Frustrated array of π junctions on the lattice of corner-sharing octahedra: moment bootstrap

On the infinite lattice of corner-sharing octahedra (the anion sites of a cubic perovskite), each site has a phase θ and an integer charge n = −i∂/∂θ. A site has 8 neighbours. With θ_ij = θ_i − θ_j,
H = ½ Σ n_i² + (1/8) Σ_⟨ij⟩ cos θ_ij.
Bound the ground-state energy per site, e.

Bounds and proved ranges are rounded outwards (lower ends down, upper ends up). Gaps come from the rounded bounds.

A first lower bound is an uncertainty relation. Let C + iS = −(1/8) Σ_j exp i(θ − θ_j) around a site, so that C² + S² ≤ 1. For A = n − i(0.6)S, A†A ≥ 0 reads n² ≥ 0.6C − 0.36S². A site's energy is at least ½n² − ½C ≥ 0.18C² − 0.2C − 0.18, so e ≥ −53/225.

Trial states give the upper bounds 0.00001 from a mean-field product with |⟨exp iθ⟩| = 0.01; −0.00848 from a product of clusters of 4 sites.

The bootstrap works with the moments of a large periodic lattice's ground state, which stays a ground state when averaged over the space group, complex conjugation, the global phase and (θ, n) → (−θ, −n). Let 1 be a neighbour of site 0, with a prime for another such neighbour, and average over the choices. Products are Weyl-ordered. Then
e = ½⟨n²⟩ + ½⟨cos(θ₀ − θ₁)⟩.
Minimizing this under constraints that the ground state obeys gives a lower bound. For any operators O, the matrix ⟨O†O′⟩ is positive (positivity), and ⟨[H, O]⟩ = 0 (stationarity). As no O can lower the energy, the matrix G(O, O′) = ½⟨O†[H, O′] + O′†[H, O]⟩ is positive too (stability). For example,
⟨[H, n₀ exp i(θ₀ − θ₁)]⟩ = 1/16 + (7/16)⟨cos(θ₁ − θ₁′)⟩ − ⟨n₀n₁ cos(θ₀ − θ₁)⟩ + ⟨n₀² cos(θ₀ − θ₁)⟩ − (1/16)⟨cos(2θ₀ − 2θ₁)⟩ − (7/16)⟨cos(2θ₀ − θ₁ − θ₁′)⟩ = 0
G(n, n) = −½⟨cos(θ₀ − θ₁)⟩
G(exp(iθ), exp(iθ)) = 1/2
G(n exp(iθ), n exp(iθ)) = 1/8 + (3/2)⟨n²⟩ − ½⟨cos(θ₀ − θ₁)⟩
G(exp(iθ), n exp(iθ)) = 1/4 + ⟨n²⟩

The first rung is positivity for the operators 1, n₀, and n_j and exp ±iθ_0j for the 8 neighbours j of site 0. Later rungs add stationarity and stability, which grow with the moments in use, and these groups of operators (not counting any that the first rung has):
phases (9 operators): exp iθ within one step
doubles (16 operators): exp 2iθ_ij on bonds at site 0
kicks (50 operators): exp iθ_i times 1, n_i, n_j or exp iθ_ij on the same bonds
currents (32 operators): n_i exp ±iθ_ij there
Each dual certificate is checked in interval arithmetic. Its residual is controlled by a priori bounds from ⟨n²⟩ ≤ 1.0, which holds because e is at most the energy of n = 0.

Each row keeps the earlier constraints. Where there was a choice, the first column shows the gap that each candidate would leave, and the best was taken. Gaps to −0.00848 are relative to the best trial state's gain over the state n = 0, which is 0.00848.
gap if added | added | moments | largest matrix | e ≥ | gap | seconds (other candidates excluded)
– | first rung | 17 | 26 | −0.09361 | 1004% | 0.02
phases 1004%, doubles 1004%, kicks 483%, currents 484%, stationarity 1004%, stability 1004% | kicks | 55 | 50 | −0.04941 | 483% | 0.06
phases 483%, doubles 483%, currents 483%, stationarity 460%, stability 479% | stationarity | 55 | 50 | −0.04745 | 460% | 0.06
phases 460%, doubles 460%, currents 454%, stability 441% | stability | 276 | 50 | −0.04588 | 441% | 0.5
phases 441%, doubles 440%, currents 427% | currents | 276 | 58 | −0.04470 | 427% | 0.7
phases 427%, doubles 425% | doubles | 374 | 74 | −0.04449 | 425% | 1
– | phases | 374 | 74 | −0.04449 | 425% | 1
The last rung has 43 stationarity equations. Its gap is 453% without stability, 442% without stationarity, 440% without currents, 428% without kicks, 427% without doubles and still 425% without phases.

Some optimal moments of the first and last rungs follow. They are uncertified, and quantities at an optimum use their unrounded values. Extremizing a moment on the last rung, with the energy held below the best trial state's, proves a range for it. A dash marks a first-rung moment that isn't in e.
moment | first rung | last rung | proved range
⟨n²⟩ | 0.09 | 0.11 | 0.02 to 0.26
⟨cos(θ₀ − θ₁)⟩ | −0.28 | −0.20 | −0.28 to −0.06
⟨n₀n₁⟩ | – | −0.01 | −0.08 to 0.08
⟨cos(2θ₀ − 2θ₁)⟩ | – | 0.03 | −0.09 to 0.12
At the last optimum, G(exp(iθ), n exp(iθ))² ≤ G(exp(iθ), exp(iθ)) G(n exp(iθ), n exp(iθ)) reads 0.359² ≤ 0.500 × 0.388. In all, −0.04449 ≤ e ≤ −0.00848. Fitted to the last rung's moments, the operator A ≈ n₀ + 0.14i Σ_j sin θ_0j − 0.0036i Σ_j sin 2θ_0j has ⟨A†A⟩ = 0.000065 before rounding, against 0.11 for its first term alone, so its square is a nearly tight constraint.

With kicks, stationarity, stability, currents and doubles added, at other Josephson couplings:
factor | e ≥ | trial state's e | ⟨n²⟩
1/4 | −0.0021 | −0.0005 | 0.0032 to 0.0112
1/2 | −0.0096 | −0.0022 | 0.010 to 0.070
2 | −0.164 | −0.080 | 0.06 to 0.52
4 | −0.49 | −0.36 | 0.25 to 0.72